Delsarte–Yudin bounds for 34 particles on a circle with the harmonic contact repulsion max(0, 1 − r/1.7)²

N = 34 classical particles lie on the unit circle in ℝ², and r is the chord between two. The energy E sums max(0, 1 − r/1.7)² over all 561 pairs, and E₀ is its minimum. Particles may coincide.

Bounds are rounded outwards (lower ones down, upper ones up). Gaps and the slack on the trial come from the printed bounds.

Write max(0, 1 − r/1.7)² as f(t), with t = x·y = 1 − r²/2. For a pair at the angle θ put P_k(t) = cos kθ. By the addition theorem, each structure factor S_k = 1 + (1/17) Σ_pairs P_k(t) is a sum of squares. For h = Σ c_k P_k,
E = 578 c₀ − 17 h(1) + Σ_pairs (f − h) + 17 Σ_(k≥1) c_k S_k,
so E₀ ≥ 578 c₀ − 17 h(1) if h ≤ f and c₁, c₂, … ≥ 0. Numerically f = 0.188 + 0.317 P₁ + 0.192 P₂ + 0.0905 P₃ + 0.0455 P₄ + 0.0305 P₅ + 0.0214 P₆ + 0.0150 P₇ + 0.0118 P₈ + … No coefficient with 1 ≤ k ≤ 20 is below −10⁻⁵.

Linear programs find h, and interval arithmetic proves h ≤ f. The dual optimum (uncertified) gives a particle w partners at each contact point t, and its first negative S_k shows the least degree worth trying next.
degree | t (w) with w ≥ 0.01 | f(t) | lower bound | next S_k ≤ −0.002 (k ≤ 34) | seconds
1 | −0.03 (33) | 0.024 | 13.5 | S₂ = −32 | 0.06
2 | −1 (11.2), 0.469 (21.8) | 0, 0.155 | 57.3 | S₃ = −32 | 0.04
3 | −0.712 (16.8), 0.68 (16.2) | 0, 0.28 | 76.9 | S₄ = −32 | 0.07
4 | −1 (6.8), −0.318 (13.5), 0.785 (12.8) | 0, 0.002, 0.377 | 82.50 | S₅ = −32 | 0.05
5 | −0.868 (11.3), −0.012 (11.2), 0.845 (10.5) | 0, 0.027, 0.452 | 86.05 | S₆ = −32 | 0.07
7 | −0.925 (8.5), −0.389 (8.4), 0.37 (8.4), 0.907 (7.7) | 0, 0.0004, 0.115, 0.557 | 89.51 | S₈ = −31 | 0.1
9 | −0.951 (6.8), −0.591 (6.8), −0.008 (6.7), 0.575 (6.7), 0.936 (6) | 0, 0, 0.027, 0.209, 0.623 | 91.00 | S₁₀ = −31 | 0.06
12 | −1 (2.6), …, −0.122 (5.1), 0.347 (5.2), 0.737 (5.1), 0.958 (4.5) | 0, …, 0.014, 0.107, 0.329, 0.688 | 91.835 | S₁₃ = −30 | 0.1
34 | −0.996 (1.8), …, 0.742 (2), 0.851 (2), 0.933 (2), 0.983 (2) | 0, …, 0.333, 0.461, 0.616, 0.795 | 92.44590 | – | 0.2

The best of 300 descents has, numerically, the same distances around every particle, with t from −1 to 0.983. Its S_k start 0, 0, 0, 0, 0, 0, 0, 0. Its verified energy gives 92.44590 ≤ E₀ ≤ 92.44771. Random positions average 105.63, so the correlation energy (the amount that the upper bound saves) is 13.18. Relative to the correlation energy, the gap is 599% at degree 1, 267% at 2, 118% at 3, 75% at 4, 49% at 5, 22% at 7, 11% at 9, 4.6% at 12 and 0.014% at 34.

A short certificate is exactly
h = 0.18194 + 0.3058 P₁ + 0.1811 P₂ + 0.0809 P₃ + 0.0365 P₄ + 0.0219 P₅ + 0.0133 P₆ + 0.0072 P₇ + 0.0041 P₈ + 0.0019 P₉,
with h ≤ f proved on 25 subintervals. It has h(1) = 0.83464 against f(1) = 1, so E₀ ≥ 90.97. Its slack on the trial is 1.48. From unrounded values, the S_k supply under 0.1% of that. The table shares out the rest, assigning the trial's pairs to the nearest local minimum of f − h.
t | P₁, P₂, P₃, P₄, P₅, P₆, P₇, P₈, P₉ | f | h | pairs | share of slack
−0.955 | −0.955, 0.824, −0.619, 0.358, −0.065, −0.234, 0.512, −0.744, 0.908 | 0 | −0.00004 | 119 | 3.7%
−0.6 | −0.6, −0.28, 0.936, −0.843, 0.076, 0.752, −0.978, 0.422, 0.472 | 0 | −0.00006 | 68 | 1.6%
−0.424 | −0.424, −0.64, 0.967, −0.18, −0.815, 0.871, 0.077, −0.935, 0.717 | 0.00005 | −0.00021 | 68 | 2.1%
−0.009 | −0.009, −1, 0.027, 0.999, −0.045, −0.999, 0.063, 0.997, −0.081 | 0.02702 | 0.02690 | 102 | 5.9%
0.573 | 0.573, −0.343, −0.966, −0.764, 0.091, 0.868, 0.904, 0.168, −0.712 | 0.20830 | 0.20828 | 102 | 12.4%
0.936 | 0.936, 0.752, 0.472, 0.132, −0.226, −0.554, −0.812, −0.965, −0.995 | 0.62338 | 0.62338 | 102 | 74.3%

The same h gives E₀ ≥ 0.09097N² − 0.41732N for every N.
N | lower | upper
32 | 79.79 | 81.02
33 | 85.29 | 86.65
34 | 90.97 | 92.44771
35 | 96.83 | 98.45
36 | 102.87 | 104.63